The order of the 1s 4ℓ levels of the two-electron ion with Z = 2.5

Two electrons move in continuous space around a fixed nucleus of charge 2.5. In atomic units,
H = p₁²/2 + p₂²/2 − 2.5/r₁ − 2.5/r₂ + 1/r₁₂.
Without the repulsion, the third ³S, the fourth ¹S, the third ³P°, the third ¹P°, the second ³D, the second ¹D, the lowest ³F° and the lowest ¹F° levels coincide, in the shell 1s 4ℓ. The superscripts 1 and 3 mean symmetry and antisymmetry in the positions of 1 and 2. The mark ° means odd parity. In all these sectors the continuum starts at E∞ = −3.125, the 1s energy of the one-electron ion. Prove in which order the levels lie, by enclosing their binding energies B = E∞ − E.

Bounds and intervals are rounded outwards (lower ends down, upper ends up). So are the percentages, which come from the printed intervals.

First-order perturbation theory, which proves no order, starts from B = 0.195313 and raises the energies by these amounts:
level | direct repulsion | exchange | B
³S | 0.144083 | −0.005849 | 0.057079
¹S | 0.144083 | 0.005849 | 0.045381
³P° | 0.153791 | −0.004610 | 0.046132
¹P° | 0.153791 | 0.004610 | 0.036912
³D | 0.156125 | −0.000330 | 0.039518
¹D | 0.156125 | 0.000330 | 0.038858
³F° | 0.156248 | −0.000005 | 0.039070
¹F° | 0.156248 | 0.000005 | 0.039060
It suggests the energy order ³S < ³P° < ¹S < ³D < ³F° < ¹F° < ¹D < ¹P°.

A proof needs an upper bound on one level to fall below a lower bound on another. Bazley's projection replaces 1/r₁₂ by the inverse of the matrix of r₁₂ on j hydrogenic states, which by Cauchy–Schwarz lowers every level. It bounds B for each level and for the next one of its sector:
level | j | B ≤ | next level's B ≤ | exponents of r₁, r₂ in its trial function
³S | 13 | 0.0811 | 0.0505 | (2.5, 0.49) (2.9, 2.9)
¹S | 16 | 0.0788 | 0.0493 | (2.5, 0.38) (2.9, 2.9)
³P° | 14 | 0.0750 | 0.0474 | (2.5, 0.29) (2.9, 2.9)
¹P° | 14 | 0.0727 | 0.0463 | (2.5, 0.29) (2.9, 2.9)
³D | 12 | 0.0712 | 0.0455 | (2.5, 0.49) (1.9, 1.9)
¹D | 12 | 0.0712 | 0.0455 | (2.5, 0.49) (1.9, 1.9)
³F° | 10 | 0.0706 | 0.0452 | (2.5, 0.49) (1.9, 1.9)
¹F° | 10 | 0.0706 | 0.0452 | (2.5, 0.49) (1.9, 1.9)

With ρ the bound on the next level, Temple's inequality E ≥ ⟨H⟩ − σ²/(ρ − ⟨H⟩) turns a function of small variance σ² into a lower bound, and Lehmann's method picks the best one. Rayleigh–Ritz gives the upper bound. The functions are those exponentials times angular factors and polynomials of degree up to Ω in r₁, r₂, r₁₂. Some exponents were tuned beforehand with dozens of terms, which the times leave out. Brackets give the best interval for B so far, Bazley's bound included. A level is refined, up to Ω = 11 or 380 terms, only while its interval overlaps another's, and otherwise keeps its last one.
Ω = 3 (up to 29 terms, 0.4 s): ³S [0.0746, 0.0811], ¹S [0.0737, 0.0788], ³P° [0.07043, 0.07494], ¹P° [0.0686, 0.0727], ³D [0.07029, 0.07114], ¹D [0.07025, 0.07113], ³F° [0.070320, 0.070353], ¹F° [0.070320, 0.070353]. In energy, this puts ³S below ¹P°, ³D, ¹D, ³F° and ¹F°; ¹S below ¹P°, ³D, ¹D, ³F° and ¹F°; ³P° below ³F° and ¹F°.
Ω = 4 (up to 60 terms, 1 s): ³S [0.0786, 0.0798], ¹S [0.0738, 0.0777], ³P° [0.07222, 0.07487], ¹P° [0.0697, 0.0725], ³D [0.070396, 0.070476], ¹D [0.070362, 0.070452], ³F° [0.0703231, 0.0703264], ¹F° [0.0703229, 0.0703263]. In energy, this puts ³S below ¹S and ³P°; ³P° below ³D and ¹D; ³D below ³F° and ¹F°; ¹D below ³F° and ¹F°.
Ω = 5 (up to 110 terms, 4 s): ¹S [0.07387, 0.07456], ³P° [0.07249, 0.07349], ¹P° [0.0698, 0.0710], ³D [0.0704013, 0.0704098], ¹D [0.070367, 0.070379], ³F° [0.07032323, 0.07032353], ¹F° [0.07032308, 0.07032344]. In energy, this puts ¹S below ³P°; ³P° below ¹P°; ³D below ¹D.
Ω = 6 (up to 185 terms, 9 s): ¹P° [0.06982, 0.07006], ³D [0.0704015, 0.0704030], ¹D [0.0703674, 0.0703696], ³F° [0.070323234, 0.070323273], ¹F° [0.070323092, 0.070323136]. In energy, this puts ³D below ¹P°; ¹D below ¹P°; ³F° below ¹P° and ¹F°; ¹F° below ¹P°.

So the energies obey ³S < ¹S < ³P° < ³D < ¹D < ³F° < ¹F° < ¹P°. Between neighbours whose order is proved, B falls by 5.1 to 7.5% from ³S to ¹S, 0.51 to 2.8% from ¹S to ³P°, 2.8 to 4.3% from ³P° to ³D, 0.045 to 0.051% from ³D to ¹D, 0.062 to 0.066% from ¹D to ³F°, 0.00013 to 0.00026% from ³F° to ¹F° and 0.37 to 0.72% from ¹F° to ¹P°. First order misplaces ³P° below ¹S, ³F° below ¹D and ¹F° below ¹D. Upper bounds on the energies alone would have put, for example, ¹F° below ¹D at Ω = 3.